Weighted clusters for the spin-1 XXZ model with single-ion anisotropy on the kagome lattice, Δ = 2, D = 1

Spins 1 sit on the infinite kagome lattice (3.6.3.6). Its 2D cell has three sites (A1 to A3), and A2(0,1) is A2 shifted by (0,1) cells. Each cell's six bonds are equivalent, with J = 1: A1–A2, A1–A2(0,1), A1–A3, A1–A3(−1,1), A2–A3, A2–A3(−1,0).
H = Σ J (SˣᵢSˣⱼ + SʸᵢSʸⱼ + Δ SᶻᵢSᶻⱼ) + D Σ (Sᶻᵢ)² counts each bond once, with Δ = 2, D = 1 and ħ = 1. Bound the ground-state energy per site, e.

Bounds are rounded outwards (lower ones down, upper ones up), and the levels in the term-by-term sum down. Unless stated otherwise, gaps and percentages come from the printed numbers.

Let t be the mean of ⟨SˣSˣ + SʸSʸ⟩ over the bonds, z that of ⟨SᶻSᶻ⟩ over the bonds and q that of ⟨(Sᶻ)²⟩ over the sites. Then e = 2t + 4z + q. One bond splits by its total Sᶻ, with levels −1 ± √3, −2, −1, 1, 2. (Sᶻ)² is 0 or 1. Term by term, e ≥ −2 × 2.7321 = −5.4642.

Any state bounds e from above. These repeat a unit along the given cell vectors, perhaps with commuting or disjoint gates on top, so that interval arithmetic can evaluate them on the infinite lattice.
optimized unit | repeated by | e ≤
three unentangled spins | (1,0) (0,1) | −0.7931
two 9-site clusters | (3,−3) (1,1) | −1.0815
two 9-site clusters joined by five 3-site gates | (3,−3) (1,1) | −1.1874

For Anderson's cluster bound, spread one cell's total couplings, 6 for t, 12 for z and 3 for q, over the matching terms in a cluster, to make an operator W. Averaged over its symmetry copies, ⟨W⟩ = 3e in the ground state, so e ≥ λ/3 for its lowest eigenvalue λ. The weights can be tuned, and other terms added with weights that cancel over equivalent places, since neither changes that average. These are five of 21 clusters tried with tuned weights, each the best trade-off of bound and simplicity in its size range, except III, picked as a weaker contrast:
I, A1 with three of its four neighbours: A1, A2, A3, A2(0,1)
II, A1 with its four neighbours: A1, A2, A3, A2(0,1), A3(−1,1)
III, a hexagon: A1, A3, A2(1,0), A1(1,0), A3(0,1), A2(0,1)
IV, a triangle with four of its six neighbours: A1, A2, A3, A1(1,−1), A3(−1,1), A2(1,0), A2(0,1)
V, A1 with its four neighbours and four further sites: A1, A2, A3, A2(0,1), A3(−1,1), A2(−1,1), A1(−1,1), A2(1,0), A1(1,−1)

The table has certified lower bounds on e, with the number of free weights in brackets. The gap is from a row's best bound to the best trial state's energy, relative to 1.8541, that state's depth below the infinite-temperature energy 2/3.
cluster | sites | bonds | equal weights | tuned weights | added pair terms | added three-site terms | gap | seconds
I | 4 | 4 | −2.0917 | −1.8345 (9) | −1.7236 (12) | −1.7156 (20) | 28% | 0.1
II | 5 | 6 | −1.6261 | −1.4890 (3) | −1.4485 (4) | −1.4476 (6) | 14% | 0.4
III | 6 | 6 | −3.4397 | none free | none free | none free | 121% | 0.2
IV | 7 | 9 | −1.5868 | −1.4363 (11) | −1.4098 (21) | −1.4057 (69) | 12% | 5
V | 9 | 12 | −1.5404 | −1.4100 (14) | −1.3788 (37) | not run | 10% | 14
On V, tuned weights close 37% of the gap from −1.5404 and added pair terms 8.8%. The 5 sites of II beat the 6 of III by 1.9921.

Number the sites of V from 1 to 9. Each row's terms share its weight evenly.
for | terms | equal weight | mean in a ground state of that W | tuned weight
t | 1–2, 1–4 | 1 | −0.869 | 1.36
t | 1–3, 1–5 | 1 | −0.056 | 1.78
t | 2–3, 4–5 | 1 | −0.397 | 1.15
t | 3–8, 5–6 | 1 | −0.486 | 0.71
t | 3–9, 5–7 | 1 | −0.486 | 0.72
t | 6–7, 8–9 | 1 | −0.779 | 0.28
z | 1–2, 1–4 | 2 | −0.347 | 3.09
z | 1–3, 1–5 | 2 | −0.136 | 3.46
z | 2–3, 4–5 | 2 | −0.318 | 2.8
z | 3–8, 5–6 | 2 | −0.362 | 1.04
z | 3–9, 5–7 | 2 | −0.362 | 1.04
z | 6–7, 8–9 | 2 | −0.221 | 0.57
q | 1 | 1/3 | 0.668 | 0.98
q | 2, 4 | 2/3 | 0.608 | 0.68
q | 3, 5 | 2/3 | 0.755 | 1.12
q | 6, 8 | 2/3 | 0.611 | 0.11
q | 7, 9 | 2/3 | 0.611 | 0.11
Equal weights let t be −0.869 on 1–2 but −0.056 on the equivalent 1–3. Tuning gives these two terms the weights 0.68 and 0.89, and both means become −0.485 in a mixture of the tuned W's lowest states. For total Sᶻ = 0, 1, 2, 3, 4, W's lowest levels are −4.2307, −4.2231, −4.1946, −4.1923, −4.1093, and no other sector goes below the least of them. With these rounded weights, interval Cholesky factorization proves W ≥ −4.2307, so e ≥ −1.4103. The table's −1.4100 comes from a separate certificate, with the weights tuned to seven decimals.

That optimum still tells apart operators that the lattice makes equivalent. Added terms equalize the sets (a), (b) and (c) in turn, each the best of up to four tried, using eleven of the 23 further free weights.
set | added terms | mean just before its turn | weight
(a) | SˣSˣ + SʸSʸ on 1–7, 1–9 | 0.163 | 0.06
(a) | SˣSˣ + SʸSʸ on 2–4 | −0.230 | −0.08
(a) | SˣSˣ + SʸSʸ on 2–8, 4–6 | 0.139 | −0.02
(a) | SˣSˣ + SʸSʸ on 3–5 | −0.033 | 0.04
(b) | (Sᶻ₁)²(Sᶻ₂)², (Sᶻ₁)²(Sᶻ₄)² | 0.378 | −0.22
(b) | (Sᶻ₁)²(Sᶻ₃)², (Sᶻ₁)²(Sᶻ₅)² | 0.396 | 1
(b) | (Sᶻ₂)²(Sᶻ₃)², (Sᶻ₄)²(Sᶻ₅)² | 0.370 | −0.88
(b) | (Sᶻ₅)²(Sᶻ₆)², (Sᶻ₃)²(Sᶻ₈)² | 0.390 | 0.47
(b) | (Sᶻ₅)²(Sᶻ₇)², (Sᶻ₃)²(Sᶻ₉)² | 0.385 | 0.43
(b) | (Sᶻ₆)²(Sᶻ₇)², (Sᶻ₈)²(Sᶻ₉)² | 0.332 | −0.8
(c) | Sᶻ₁Sᶻ₉, Sᶻ₁Sᶻ₇ | 0.122 | 0.09
(c) | Sᶻ₂Sᶻ₄ | −0.169 | −0.1
(c) | Sᶻ₂Sᶻ₈, Sᶻ₄Sᶻ₆ | 0.114 | −0.04
(c) | Sᶻ₃Sᶻ₅ | −0.078 | 0.05
The 17 earlier weights are now 1.38, 1.87, 1.28, 0.6, 0.6, 0.27, 2.47, 3.16, 2.2, 1.57, 1.64, 0.96, 0.2, 1.2, 0.44, 0.56, 0.6. With this rounding, W ≥ −4.1440, so e ≥ −1.3814, a gain of 0.0289. With unrounded weights, the three steps bring 30%, 56% and 14% of the gain. The table's −1.3788 comes from a separate certificate, with all 37 free weights tuned to seven decimals.

The best lower bound is the table's entry for V with added pair terms, whose certificate isn't printed. So −1.3788 ≤ e ≤ −1.1874, which is 0.3943 to 0.5857 below the unentangled state's −0.7931. Diagonalizing 9 sites with periods (1,1) (1,−2) gives an uncertified −1.3061.
uncertified mean | optimum of cluster V | best trial state | difference × coefficient in e
t | −0.4803 | −0.3882 | 0.1842
z | −0.2670 | −0.2705 | −0.0140
q | 0.6498 | 0.6708 | 0.0210
The last column adds up to 0.1912, which differs from cluster V's gap of 0.1914 owing to rounding.

Retuning cluster IV, without added terms, at other values of D gives these bounds, beside its uncertified means:
D | e ≥ | t | z | q
0.25 | −1.9465 | −0.47 | −0.29 | 0.71
0.5 | −1.7717 | −0.48 | −0.29 | 0.69
0.75 | −1.6018 | −0.49 | −0.28 | 0.67
1.25 | −1.2758 | −0.50 | −0.26 | 0.63
1.5 | −1.1212 | −0.51 | −0.25 | 0.60
2 | −0.8377 | −0.51 | −0.18 | 0.46
Used as a trial state at another D, the original ground state has energy e + (q)(D − 1), which can't be below that row's bound. Since e ≤ −1.1874, D = 2 gives q ≥ (−0.8377 + 1.1874)/1 ≥ 0.349.